Ground-state bootstrap of three planar rotors with antiferromagnetic coupling

The angles φⱼ have period 2π, and nⱼ = −i ∂/∂φⱼ has no cut-off. H = n₁² + n₂² + n₃² + V, with
  V = −6 cos φ₂ − 6 cos φ₃ + 0.5 cos(φ₁ − φ₃) + 0.5 cos(φ₂ − φ₃).
Bound the ground energy E₀ on both sides.

Bounds, including derived ones, are rounded outwards (lower ones down, upper ones up). Gaps and growth factors come from the printed numbers.

The ground state is invariant under (φ₁, φ₂, φ₃) → (−φ₁, −φ₂, −φ₃). For an angle θ, write i[H, θ] = 2κm with [θ, m] = i, and V′ = i[m, V]. The stationarity of m sin tθ is the recursion 2κt⟨m cos tθ m⟩ = ⟨V′ sin tθ⟩ − ½κt³⟨cos tθ⟩. For instance, at t = 1:
  θ = φ₁ − φ₃: κ = 2, m = 0.5n₁ − 0.5n₃, V′ = −3 sin φ₃ − 0.5 sin(φ₁ − φ₃) − 0.25 sin(φ₂ − φ₃)
    ⟨m cos θ m⟩ = (−2 + 12⟨cos φ₁⟩ − 8⟨cos(φ₁ − φ₃)⟩ − ⟨cos(φ₁ − φ₂)⟩ − 12⟨cos(φ₁ − 2φ₃)⟩ + 2⟨cos(2φ₁ − 2φ₃)⟩ + ⟨cos(φ₁ + φ₂ − 2φ₃)⟩)/32
  θ = φ₂: κ = 1, m = n₂, V′ = 6 sin φ₂ − 0.5 sin(φ₂ − φ₃)
    ⟨m cos θ m⟩ = 1.5 − 0.25⟨cos φ₂⟩ − 0.125⟨cos φ₃⟩ − 1.5⟨cos 2φ₂⟩ + 0.125⟨cos(2φ₂ − φ₃)⟩
  θ = φ₂ − φ₃: κ = 2, m = 0.5n₂ − 0.5n₃, V′ = 3 sin φ₂ − 3 sin φ₃ − 0.25 sin(φ₁ − φ₃) − 0.5 sin(φ₂ − φ₃)
    ⟨m cos θ m⟩ = (−2 + 12⟨cos φ₂⟩ + 12⟨cos φ₃⟩ − ⟨cos(φ₁ − φ₂)⟩ − 8⟨cos(φ₂ − φ₃)⟩ − 12⟨cos(2φ₂ − φ₃)⟩ − 12⟨cos(φ₂ − 2φ₃)⟩ + ⟨cos(φ₁ + φ₂ − 2φ₃)⟩ + 2⟨cos(2φ₂ − 2φ₃)⟩)/32

For a real periodic F, H is the local energy ε = (H exp F)/exp F plus a positive form in the operators ∂ⱼ − ∂ⱼF. Take
  F = 1.6 cos φ₂ + 1.5 cos φ₃ − 0.1 cos(φ₁ − φ₃) − 0.1 cos(φ₂ − φ₃)
  ∂₁F = 0.1 sin(φ₁ − φ₃)
  ∂₂F = −1.6 sin φ₂ + 0.1 sin(φ₂ − φ₃)
  ∂₃F = −1.5 sin φ₃ − 0.1 sin(φ₁ − φ₃) − 0.1 sin(φ₂ − φ₃)
  ε = −2.425 + 0.15 cos φ₁ − 4.25 cos φ₂ − 4.34 cos φ₃ + 0.3 cos(φ₁ − φ₃) − 0.01 cos(φ₁ − φ₂) + 1.28 cos 2φ₂ + 0.3 cos(φ₂ − φ₃) + 1.125 cos 2φ₃ − 0.15 cos(φ₁ − 2φ₃) − 0.16 cos(2φ₂ − φ₃) − 0.15 cos(φ₂ − 2φ₃) + 0.01 cos(2φ₁ − 2φ₃) + 0.01 cos(φ₁ + φ₂ − 2φ₃) + 0.01 cos(2φ₂ − 2φ₃)
A sum of squares proves ε ≥ −8.96, so E₀ ≥ −8.96. With more harmonics,
  F = 2.02 cos φ₂ + 1.95 cos φ₃ − 0.15 cos(φ₁ − φ₃) − 0.1 cos 2φ₂ − 0.07 cos(φ₂ − φ₃) − 0.11 cos 2φ₃
  ε = −4.01305 + 0.2925 cos φ₁ − 3.4395 cos φ₂ − 3.4796 cos φ₃ − 0.033 cos(φ₁ + φ₃) + 0.2 cos(φ₁ − φ₃) − 0.0105 cos(φ₁ − φ₂) + 1.6402 cos 2φ₂ − 0.0294 cos(φ₂ + φ₃) + 0.36 cos(φ₂ − φ₃) + 1.46125 cos 2φ₃ − 0.2925 cos(φ₁ − 2φ₃) − 0.404 cos 3φ₂ − 0.1414 cos(2φ₂ − φ₃) − 0.1365 cos(φ₂ − 2φ₃) − 0.429 cos 3φ₃ + 0.0225 cos(2φ₁ − 2φ₃) + 0.0105 cos(φ₁ + φ₂ − 2φ₃) + 0.033 cos(φ₁ − 3φ₃) + 0.02 cos 4φ₂ + 0.014 cos(3φ₂ − φ₃) + 0.0049 cos(2φ₂ − 2φ₃) + 0.0154 cos(φ₂ − 3φ₃) + 0.0242 cos 4φ₃
Now ε ≥ −8.72, so E₀ ≥ −8.72.

At level L, an operator O combines products of up to L of V's exponentials, and of up to L − 1 with one nⱼ. Every state has ⟨O†O⟩ ≥ 0, and the ground state is stationary and has ⟨O†[H, O]⟩ ≥ 0 too. The least and greatest ⟨H⟩ that they allow bound E₀, by exactly checked semidefinite duals. The gap is from the lower bound to the best trial energy, relative to the zero-point energy, E₀ − min V ≈ 3.60.

L | operators | lower, from ⟨O†O⟩ alone | lower | upper | gap | seconds
1 | 12 | −8.70 | −8.64 | none | 0.068 | 0.09
2 | 62 | −8.412 | −8.3997 | −7.45 | 0.0010 | 6

Trial states give E₀ ≤ −8.386 (a product state) and E₀ ≤ −8.3961 (all |nⱼ| ≤ 9). With constraints left out at level 2:

restriction | lower | distance from the best trial energy grows by
no exponential multiplies an nⱼ | −8.439 | ×12
⟨O†[H, O]⟩ ≥ 0 only at level 1, stationarity kept | −8.411 | ×4.1
no product of two exponentials | −8.420 | ×6.6
no new operator uses φ₂ | −8.409 | ×3.6
no new operator uses φ₂ − φ₃ | −8.3999 | ×1.1

The constraints bound other means too. The last two columns are uncertified.

mean of | certified at level 2, with ⟨H⟩ ≤ the trial energy | an optimum of ⟨O†O⟩ ≥ 0 at level 1 | product state
cos(φ₁ − φ₃) | [−0.393, −0.313] | −0.48 | −0.32
cos(φ₂ − φ₃) | [0.7134, 0.7154] | 0.71 | 0.72
cos φ₂ | [0.8485, 0.8503] | 0.85 | 0.85
cos φ₃ | [0.8500, 0.8519] | 0.85 | 0.85
n₁² | [0.062, 0.101] | 0.083 | 0.074
n₁n₂ | [−0.0014, 0.0026] | 0.00031 | 0 within 10⁻⁴
n₃² | [0.7774, 0.7853] | 0.66 | 0.78

The mean of 0.5 cos(φ₂ − φ₃) is provably positive, so that term is frustrated. O = 0.6 sin φ₃ − sin(φ₁ − φ₃) has zero mean, ⟨O[H, O]⟩ ≤ 0.999 and ⟨O²⟩ ≥ 0.472, so E₁ − E₀ ≤ 2.117 (diagonalization gives 1.060). The harmonic approximation min V + ½Σω, with min V ≈ −12 and ω ≈ 0.95, 3.23, 3.56, gives −8.13, which is provably too high.